The best order of 7 unequal ions in a linear harmonic trap

7 classical particles move on the x axis: 3 of kind A (charge q = 1, trap energy x²), 2 of kind B (charge q = 3, trap energy 0.5x²) and 2 of kind C (charge q = 4, trap energy 0.5x²). A pair at distance r adds qq′/r. Find the order in the ground state, and enclose its energy E₀.

Bounds, including the cost of other orders, are rounded outwards (lower ones down, upper ones up), and the closest rival's energy down and its slack up. Percentages come from the printed bounds.

Clusters first. Write each trap energy as kx²/2. The k total 10, so Lagrange's identity bounds the trap energy below by Σ_pairs kk′r²/20, and each pair can be minimized alone.
pair | number | energy | best r | minimum
AA | 3 | (1/5)r² + 1/r | 1.357 | 1.1052
AB | 6 | (1/10)r² + 3/r | 2.466 | 1.8247
AC | 6 | (1/10)r² + 4/r | 2.714 | 2.2104
BB | 1 | (1/20)r² + 9/r | 4.481 | 3.0124
BC | 4 | (1/20)r² + 12/r | 4.932 | 3.6493
CC | 1 | (1/20)r² + 16/r | 5.429 | 4.4208
So E₀ ≥ 49.55. The sum of a triple's three such pair energies has the minimum (certified as below) AAA 3.699 (×1), AAB 4.978 (×6), AAC 5.750 (×6), BAB 6.677 (×3), BAC 7.689 (×12), CAC 8.842 (×3), BBC 11.361 (×2), CBC 12.752 (×2). Each pair lies in 5 triples, and dividing the total by 5 gives E₀ ≥ 51.02. The 35 clusters of 4, divided by 10, give 53.80. The 21 clusters of 5, divided by 10, give 56.67.

In a fixed order each pair energy is convex in x′ − x, so it lies above its tangent at trial positions, a constant force qq′/r². The particles then decouple. With G the net force on one from the others, minimizing kx²/2 − Gx gives E ≥ E_trial − Σ (kx − G)²/(2k) for that whole order. Take CBAAABC at −4, −1.8, −0.6, 0, 0.6, 1.8, 4. For each later particle, a row gives the distance, the pair energy and the force on that particle.
C₁ | 2.2, 5.4545, 2.479 | 3.4, 1.1765, 0.346 | 4, 1, 0.25 | 4.6, 0.8696, 0.189 | 5.8, 2.069, 0.357 | 8, 2, 0.25
B₂ | 1.2, 2.5, 2.083 | 1.8, 1.6667, 0.926 | 2.4, 1.25, 0.521 | 3.6, 2.5, 0.694 | 5.8, 2.069, 0.357
A₃ | 0.6, 1.6667, 2.778 | 1.2, 0.8333, 0.694 | 2.4, 1.25, 0.521 | 4.6, 0.8696, 0.189
A₄ | 0.6, 1.6667, 2.778 | 1.8, 1.6667, 0.926 | 4, 1, 0.25
A₅ | 1.2, 2.5, 2.083 | 3.4, 1.1765, 0.346
B₆ | 2.2, 5.4545, 2.479
particle | G | kx | slack
C₁ | −3.871 | −4 | 0.0083
B₂ | −2.102 | −1.8 | 0.046
A₃ | −1.753 | −1.2 | 0.076
A₄ | 0 | 0 | 0
A₅ | 1.753 | 1.2 | 0.076
B₆ | 2.102 | 1.8 | 0.046
C₇ | 3.871 | 4 | 0.0083
The rows' pair energies sum to 12.5696 + 9.9857 + 4.6196 + 4.3334 + 3.6765 + 5.4545, and the trap adds 19.9600. The minimum for CBAAABC is therefore in [60.33, 60.60].

trial for CBAAABC | lower | upper | gap/E₀
equal spacing 1.3 from −3.9, matched to the equilibrium | −7 | 69 | 125%
equilibrium rounded to 0.1 | 60.33 | 60.60 | 0.45%
equilibrium rounded to 0.01 | 60.5584 | 60.5626 | 0.0069%
equilibrium rounded to 0.001 | 60.562116 | 60.562142 | 4.3×10⁻⁵%
Measured from the final upper bound, the cluster bounds leave 18%, 16%, 11% and 6.4%.

The closest rival, BCAAABC, taken at −4, −2, −0.6, 0, 0.7, 1.9, 4, has the unbalanced forces −0.029, 0.177, −0.538, 0.843, −0.534, −0.179, 0.159, so it can't go below its energy less its slack, 61.972 − 0.367 = 61.605. Certifying all 108 orders (up to reflection) at their equilibria, in interval arithmetic, took 0.1 s. The table has the lowest 14 and the highest two.
rank | order | spacings | E, at least
1 | CBAAABC | 2.15, 1.20, 0.64, 0.64, 1.20, 2.15 | 60.562138
2 | BCAAABC | 2.01, 1.36, 0.65, 0.64, 1.21, 2.15 | 61.94
3 | BBAAACC | 1.87, 1.22, 0.64, 0.64, 1.35, 2.30 | 62.06
4 | BCAAACB | 2.01, 1.37, 0.65, 0.65, 1.37, 2.01 | 63.33
5 | CABAABC | 1.94, 0.90, 0.96, 0.64, 1.21, 2.13 | 63.40
6 | CAAABBC | 1.95, 0.66, 0.61, 0.97, 1.53, 2.07 | 63.57
7 | CAABABC | 1.95, 0.66, 0.88, 0.92, 1.23, 2.11 | 64.28
8 | BCAABAC | 1.99, 1.38, 0.65, 0.97, 0.90, 1.95 | 64.84
9 | BABAACC | 1.67, 0.88, 0.97, 0.65, 1.36, 2.28 | 65.12
10 | BCBAAAC | 1.92, 1.70, 0.97, 0.61, 0.66, 1.95 | 65.14
11 | BBAACAC | 1.85, 1.23, 0.65, 1.08, 0.99, 1.97 | 65.69
12 | BBCAAAC | 1.78, 1.67, 1.09, 0.62, 0.66, 1.96 | 65.72
13 | BAAABCC | 1.68, 0.65, 0.61, 0.95, 1.70, 2.21 | 65.73
14 | BCABAAC | 1.96, 1.39, 0.93, 0.88, 0.65, 1.95 | 65.78
107 | AACCBBA | 0.60, 0.81, 1.50, 1.39, 1.25, 0.73 | 91.93
108 | AABCCBA | 0.59, 0.72, 1.33, 1.54, 1.37, 0.73 | 92.15
The first equilibrium's energy is at most 60.562139. So 60.562138 ≤ E₀ ≤ 60.562139, and the ground state is CBAAABC. Any inequivalent order costs at least 1.3 more, about 2.1% of E₀.